A strict-correlation bound on the ground state of two electrons hopping on 5 sites in a row

A finite lattice model has two spin-polarized electrons, at most one per site. The sites are at A 0, B 1, C 2, D 3, E 4. The softened Coulomb pair energy 500/√(r² + 4) is rounded to w = 224, 177, 139, 112 at distances r = 1, 2, 3, 4. An attraction −w to D (−320 on the site itself) gives the rounded site energies v = A −139, B −177, C −224, D −320, E −224. With n_i counting the particles on site i, the Hamiltonian is Ĥ = T + Σ v_i n_i + W, where W is the total repulsion and T hops with amplitude −t = −10 along the bonds AB, BC, CD, DE. E₀ is its lowest eigenvalue.

Bounds are rounded outwards (lower ones down, upper ones up). Gaps come from the printed numbers.

The pair energies are
    B   C   D   E
A 224 177 139 112
B     224 177 139
C         224 177
D             224

Upper bounds. Without hopping, a best configuration (list of occupied sites) is AD, with repulsion 139 and site energy −459, so E₀ ≤ −320. A trial vector from diagonalizing 10 states gives E₀ ≤ −336.379, with ⟨n⟩ = A 0.25, B 0.50, C 0.25, D 0.97, E 0.03. Gaps are relative to the 16.379 that hopping gains.

Lower bounds. For any potential u, Ĥ = (T + Σ (v_i + u_i) n_i) + (W − Σ u_i n_i). The first part describes free fermions, and is at least the sum of its lowest filled levels, which are rounded down here. The second is classical, and is at least its minimum over the 10 configurations.
1. Take u = 0. The filled levels sum to −322.048 − 225.494 = −547.542. The classical minimum is 112, at AE. So E₀ ≥ −435.542 (gap 605%).
2. Take u = −v, which leaves bare hopping. The filled levels sum to −17.321 − 10.000 = −27.321. The classical minimum is 139 − 459 = −320, at AD (tied with BD, CD and DE). So E₀ ≥ −347.321 (gap 67%).
3. Take the mean field of the trial occupations, Σ_{j≠i} w_ij ⟨n_j⟩, rounded and shifted: u = (108, 102, 193, 0, 173). The filled levels sum to −320.717 − 79.138 = −399.855. The classical minimum is 177 − 366 = −189, at CE. So E₀ ≥ −588.855 (gap 1541%).
4. Maximize over u, which is Kohn–Sham theory with the strictly correlated functional, and round: u = (0, 38, 85, 123, 76). The filled levels sum to −200.572 − 152.784 = −353.356. The classical minimum is 139 − 123 = 16, at AD (tied with BD, CD and CE). So E₀ ≥ −337.356 (gap 6.0%).

Before u is rounded, mixtures of the free ground states and of the classical minima share one density, A 0.26, B 0.50, C 0.24, D 0.94, E 0.06 (uncertified). The determinant of the filled levels is itself a trial state, with energy at most −335.4. The gap of 0.977 has two sources: the trial vector lies 0.441 above step 4's sum of levels and 0.536 above its classical minimum. Eight of the vector's likeliest configurations are
configuration | repulsion W | Σu | W − Σu above its minimum | probability
BD | 177 | 161 | 0 | 0.485
AD | 139 | 123 | 0 | 0.241
CD | 224 | 208 | 0 | 0.238
BE | 139 | 114 | 9 | 0.014
CE | 177 | 161 | 0 | 0.010
AE | 112 | 76 | 20 | 0.0051
DE | 224 | 199 | 9 | 0.0039
BC | 224 | 123 | 85 | 0.0021

Changing the hopping, with u optimized anew and each gap relative to that hopping's gain:
t | E₀ ≥, with u = 0 | E₀ ≥, best u | E₀ ≤ | gap
5 | −432.9 | −327.929 | −327.639 | 3.8%
10 | −435.6 | −337.356 | −336.379 | 6.0%
15 | −439.9 | −347.90 | −346.08 | 7.0%
50 | −500.6 | −433.66 | −428.46 | 4.8%
100 | −622.5 | −563.62 | −559.05 | 1.9%
300 | −1157.7 | −1103.56 | −1099.47 | 0.52%